Is there a gap in a chain of 3 species with biased exchange?

Each site of an infinite chain has the states |0⟩, |1⟩, |2⟩, and H = Σhᵢ, where hᵢ acts on 2 consecutive sites as P₁ + P₂ + P₃ + P₄, with orthogonal projectors on
P₁: 2|01⟩ − |10⟩
P₂: |02⟩ − 2|20⟩
P₃: 3|12⟩ − |21⟩
P₄: the span of |11⟩, |22⟩
Bound Δ, the infimum of the positive spectrum over all finite defects and domain walls between zero-energy states.

All bounds are rounded outwards (lower ones down, upper ones up). The percentage width comes from the printed bounds.

The moves conserve the counts N(1) and N(2). Up to period 3, the repeating pattern on which no term acts is 0.

Upper bounds. H maps a finite defect in such patterns only to other shapes and positions of it, and any positive level among these is at least Δ (z is the Bloch phase per step, tried at ±1). A search of hundreds of defects for low levels gave these examples:
- …000 1 000… only hops, in steps of 1. On it 5H = 5 − 2z − 2z⁻¹. At z = 1 this is 1/5.
- …000 12 000… reaches more than 1000 shapes. Keeping 3, 10, 40, 200, 1000 of them, always adding the narrowest neighbour (widths up to 3, 6, 21, 101, 501), and minimizing ⟨H²⟩/⟨H⟩, which ignores zero modes, gives Δ ≤ 0.456, 0.0661, 0.0415, 0.0415, 0.0415, the last at z = 1.

On 3 sites, h₁+h₂ splits the strings on which it acts into connected classes:
001 010 100 (and 1 more with this spectrum): [[4,−2,0], [−2,5,−2], [0,−2,1]]/5, eigenvalues 0, 3/5, 7/5
011 101 110 (and 1 more with this spectrum): [[9,−2,0], [−2,5,−2], [0,−2,6]]/5, eigenvalues 3/5, 7/5, 2
012 021 102 120 201 210: [[17,−3,−4,0,0,0], [−3,3,0,0,−4,0], [−4,0,4,−4,0,0], [0,0,−4,17,0,−3], [0,−4,0,0,16,−4], [0,0,0,−3,−4,3]]/10, characteristic polynomial x(x − 2)(50x² − 100x + 21)², eigenvalues 0, (10 − √58)/10 (×2), (10 + √58)/10 (×2), 2
111 (and 1 more with this spectrum): 2
112 121 211 (and 1 more with this spectrum): [[19,−3,0], [−3,10,−3], [0,−3,11]]/10, eigenvalues 7/10, 13/10, 2

Lower bounds. Let εₘ be the least nonzero level of m consecutive terms with open ends. Terms more than 1 apart commute, so their products are ≥ 0, and ‖h‖ ≤ 1. Squaring the block and adding its translates, as Knabe did, then gives Δ ≥ (mεₘ − 1)/(m − 1), which no length below makes positive. More flexibly, a semidefinite program makes Σᵢⱼhᵢhⱼ/(m − |i − j|) − γΣhᵢ/m + Y⊗1 − 1⊗Y ≥ 0 on the block, where Y acts on the excited states of m − 1 terms, within each class of strings that they connect. Over all translates Y cancels and only distant products are missing, so H² ≥ γH and Δ ≥ γ.
m | largest matrix | εₘ ≥ | in the class of | unknowns in Y | γ | seconds
2 | 6 | 0.2384 | 012 | 5 | fails (≈ −0.52) | 0.02
3 | 12 | 0.0928 | 0012 | 47 | fails (≈ −0.11) | 0.05
4 | 30 | 0.0531 | 00012 | 339 | fails (≈ −0.011) | 0.1
5 | 90 | 0.0413 | 000012 | 2417 | 0.0227 | 4
6 | 210 | 0.0379 | 0000012 | – | not run | 0.4

What mattered at m = 5. Each version of that inequality is limited by a worst block state (uncertified), whose products at distance 0, 1, … add up to about the best γ, in units of its energy. With Y = 0 it has 10, 25, 30, 25, 10% of its energy on successive terms, whereas Y forces equal shares.
version | % of its energy in the leading parts of h | products by distance | γ
Y = 0 | P₃: 42, P₁: 29, P₂: 29 | 1.000, −1.248, 0.070, 0.009, 0.001 | none
no products beyond distance 1 | P₃: 46, P₁: 27, P₂: 27 | 1.000, −1.193 | none
full | P₃: 40, P₁: 30, P₂: 30 | 1.0000, −1.1087, 0.1037, 0.0226, 0.0051 | 0.0227

So 0.0227 ≤ Δ ≤ 0.0415, a width of 45% of the upper bound.